Temple's inequality for a quadratic-plus-sextic potential on the line

(a) A particle on the line has H = −d²/dx² + V with V = x⁶/2 + x²/4 (ħ²/2m = 1). E₀ is its lowest energy. Enclose E₀ from the mean and variance of H in simple states, with a proved bound on the next level.
(b) As in (a), with V = x⁶ + x²/4.
(c) As in (a), with V = 2x⁶ + x²/4.

Bounds are rounded outwards (lower ones down, upper ones up), and energy variances are rounded up. Gaps and percentages come from the rounded numbers as printed.

(a) The ground state has no node, so work among even states. By symmetry all formulas are written for x > 0.

Let E₁ be the next level in this sector. The harmonic potential V₀ = 4x² has levels eₙ = 2(4n + 1). Since
  V − V₀ + 4 = x⁶/2 − 15x²/4 + 4 = (x² − 3/2)²(x²/2 + 15/16) + (9/16)(x² − 11/6)² ≥ 0
min–max gives E₁ ≥ 10 − 4 = 6.

If E₁ ≥ ρ, then (H − E₀)(H − ρ) ≥ 0, so a state of mean energy η < ρ and variance σ² gives Temple's bounds η − σ²/(ρ − η) ≤ E₀ ≤ η. Take ρ = 6.

For ψ = φ = e^(−x²), (H − 2)ψ = (x⁶/2 − 15x²/4)φ. Averaging over the normalized φ², ⟨xⁿ⁺²⟩/⟨xⁿ⟩ = (n + 1)/4, so ⟨x²⟩ = 1/4, ⟨x⁴⟩ = 3/16, ⟨x⁶⟩ = 15/64, ⟨x⁸⟩ = 105/256 and ⟨x¹²⟩ = 10395/4096. Then
  (ψ, (H − 2)ψ) = ⟨x⁶/2 − 15x²/4⟩ = 15/128 − 15/16 = −105/128
  ‖(H − 2)ψ‖² = ⟨x¹²/4 − 15x⁸/4 + 225x⁴/16⟩ = 10395/16384 − 1575/1024 + 675/256 = 28395/16384
so η = 2 − 105/128 = 151/128 and σ² = 28395/16384 − (105/128)² = 8685/8192. Thus E₀ ≥ 151/128 − (8685/8192)/(6 − 151/128) = 75797/78976 > 0.959.

For ψ = (1 + x²)φ with φ = e^(−5x²/4), (H − 1)ψ = (x⁸/2 + x⁶/2 − 6x⁴ + 11x²/2 − 1/2)φ. Averaging over the normalized φ², ⟨xⁿ⁺²⟩/⟨xⁿ⟩ = (n + 1)/5, so ⟨x²⟩ = 1/5, ⟨x⁴⟩ = 3/25, ⟨x⁶⟩ = 3/25, ⟨x⁸⟩ = 21/125, ⟨x¹⁰⟩ = 189/625, ⟨x¹²⟩ = 2079/3125, ⟨x¹⁴⟩ = 27027/15625 and ⟨x¹⁶⟩ = 81081/15625. Then
  ‖ψ‖² = ⟨x⁴ + 2x² + 1⟩ = 3/25 + 2/5 + 1 = 38/25
  (ψ, (H − 1)ψ) = ⟨x¹⁰/2 + x⁸ − 11x⁶/2 − x⁴/2 + 5x² − 1/2⟩ = 189/1250 + 21/125 − 33/50 − 3/50 + 1 − 1/2 = 62/625
  ‖(H − 1)ψ‖² = ⟨x¹⁶/4 + x¹⁴/2 − 23x¹²/4 − x¹⁰/2 + 41x⁸ − 133x⁶/2 + 145x⁴/4 − 11x²/2 + 1/4⟩ = 81081/62500 + 27027/31250 − 47817/12500 − 189/1250 + 861/125 − 399/50 + 87/20 − 11/10 + 1/4 = 371/625
so η = 1 + (62/625)/(38/25) = 506/475 and σ² = (371/625)/(38/25) − (31/475)² < 0.387. Thus E₀ ≥ 506/475 − 0.387/(6 − 506/475) > 0.986.

So 0.986 ≤ E₀ ≤ 1.066, a gap of 7.6% of the zero-point energy. Numerically (uncertified) E₀ ≈ 1.0523. On the same scale the lower bounds 0.959 and 0.986 miss it by 8.9% and 6.3%, and the upper bounds 1.180 and 1.066 by 12% and 1.3%. By Eckart's inequality the last state has a squared overlap of at least (ρ − η)/(ρ − E₀) ≥ (2344/475)/(6 − 0.986) ≥ 0.984 with the true one.

(b) The harmonic potential V₀ = 4x² has levels eₙ = 2(4n + 1). Since
  V − V₀ + 17/6 = x⁶ − 15x²/4 + 17/6 = x²(x² − 1)² + 2(x² − 19/16)² + 5/384 ≥ 0
min–max gives E₁ ≥ 10 − 17/6 = 43/6.

Take ρ = 43/6.

For ψ = φ = e^(−5x²/4), (H − 5/2)ψ = (x⁶ − 6x²)φ. Averaging over the normalized φ², ⟨xⁿ⁺²⟩/⟨xⁿ⟩ = (n + 1)/5, so ⟨x²⟩ = 1/5, ⟨x⁴⟩ = 3/25, ⟨x⁶⟩ = 3/25, ⟨x⁸⟩ = 21/125 and ⟨x¹²⟩ = 2079/3125. Then
  (ψ, (H − 5/2)ψ) = ⟨x⁶ − 6x²⟩ = 3/25 − 6/5 = −27/25
  ‖(H − 5/2)ψ‖² = ⟨x¹² − 12x⁸ + 36x⁴⟩ = 2079/3125 − 252/125 + 108/25 = 9279/3125
so η = 5/2 − 27/25 = 71/50 and σ² = 9279/3125 − (27/25)² = 5634/3125. Thus E₀ ≥ 71/50 − (5634/3125)/(43/6 − 71/50) > 1.106.

For ψ = (1 + x²)φ with φ = e^(−3x²/2), (H − 1)ψ = (x⁸ + x⁶ − 35x⁴/4 + 21x²/4)φ. Averaging over the normalized φ², ⟨xⁿ⁺²⟩/⟨xⁿ⟩ = (n + 1)/6, so ⟨x²⟩ = 1/6, ⟨x⁴⟩ = 1/12, ⟨x⁶⟩ = 5/72, ⟨x⁸⟩ = 35/432, ⟨x¹⁰⟩ = 35/288, ⟨x¹²⟩ = 385/1728, ⟨x¹⁴⟩ = 5005/10368 and ⟨x¹⁶⟩ = 25025/20736. Then
  ‖ψ‖² = ⟨x⁴ + 2x² + 1⟩ = 1/12 + 1/3 + 1 = 17/12
  (ψ, (H − 1)ψ) = ⟨x¹⁰ + 2x⁸ − 31x⁶/4 − 7x⁴/2 + 21x²/4⟩ = 35/288 + 35/216 − 155/288 − 7/24 + 7/8 = 71/216
  ‖(H − 1)ψ‖² = ⟨x¹⁶ + 2x¹⁴ − 33x¹²/2 − 7x¹⁰ + 1393x⁸/16 − 735x⁶/8 + 441x⁴/16⟩ = 25025/20736 + 5005/5184 − 4235/1152 − 245/288 + 48755/6912 − 1225/192 + 147/64 = 133/216
so η = 1 + (71/216)/(17/12) = 377/306 and σ² = (133/216)/(17/12) − (71/306)² < 0.381. Thus E₀ ≥ 377/306 − 0.381/(43/6 − 377/306) > 1.167.

So 1.167 ≤ E₀ ≤ 1.233, a gap of 5.4% of the zero-point energy. Numerically (uncertified) E₀ ≈ 1.2206. On the same scale the lower bounds 1.106 and 1.167 miss it by 9.4% and 4.4%, and the upper bounds 1.420 and 1.233 by 16% and 1.0%. By Eckart's inequality the last state has a squared overlap of at least (ρ − η)/(ρ − E₀) ≥ (908/153)/(43/6 − 1.167) ≥ 0.989 with the true one.

(c) The harmonic potential V₀ = 4x² has levels eₙ = 2(4n + 1). Since
  V − V₀ + 2 = 2x⁶ − 15x²/4 + 2 = 2x²(x² − 3/4)² + 3(x² − 13/16)² + 5/256 ≥ 0
min–max gives E₁ ≥ 10 − 2 = 8.

Take ρ = 8.

For ψ = φ = e^(−5x²/4), (H − 5/2)ψ = (2x⁶ − 6x²)φ. Averaging over the normalized φ², ⟨xⁿ⁺²⟩/⟨xⁿ⟩ = (n + 1)/5, so ⟨x²⟩ = 1/5, ⟨x⁴⟩ = 3/25, ⟨x⁶⟩ = 3/25, ⟨x⁸⟩ = 21/125 and ⟨x¹²⟩ = 2079/3125. Then
  (ψ, (H − 5/2)ψ) = ⟨2x⁶ − 6x²⟩ = 6/25 − 6/5 = −24/25
  ‖(H − 5/2)ψ‖² = ⟨4x¹² − 24x⁸ + 36x⁴⟩ = 8316/3125 − 504/125 + 108/25 = 9216/3125
so η = 5/2 − 24/25 = 77/50 and σ² = 9216/3125 − (24/25)² = 6336/3125. Thus E₀ ≥ 77/50 − (6336/3125)/(8 − 77/50) = 99011/80750 > 1.22.

So 1.22 ≤ E₀ ≤ 1.54, a gap of 22% of the zero-point energy. Numerically (uncertified) E₀ ≈ 1.425. On the same scale the lower bound misses it by 14%, and the upper by 8.1%. By Eckart's inequality this state has a squared overlap of at least (ρ − η)/(ρ − E₀) ≥ (323/50)/(8 − 1.22) ≥ 0.952 with the true one.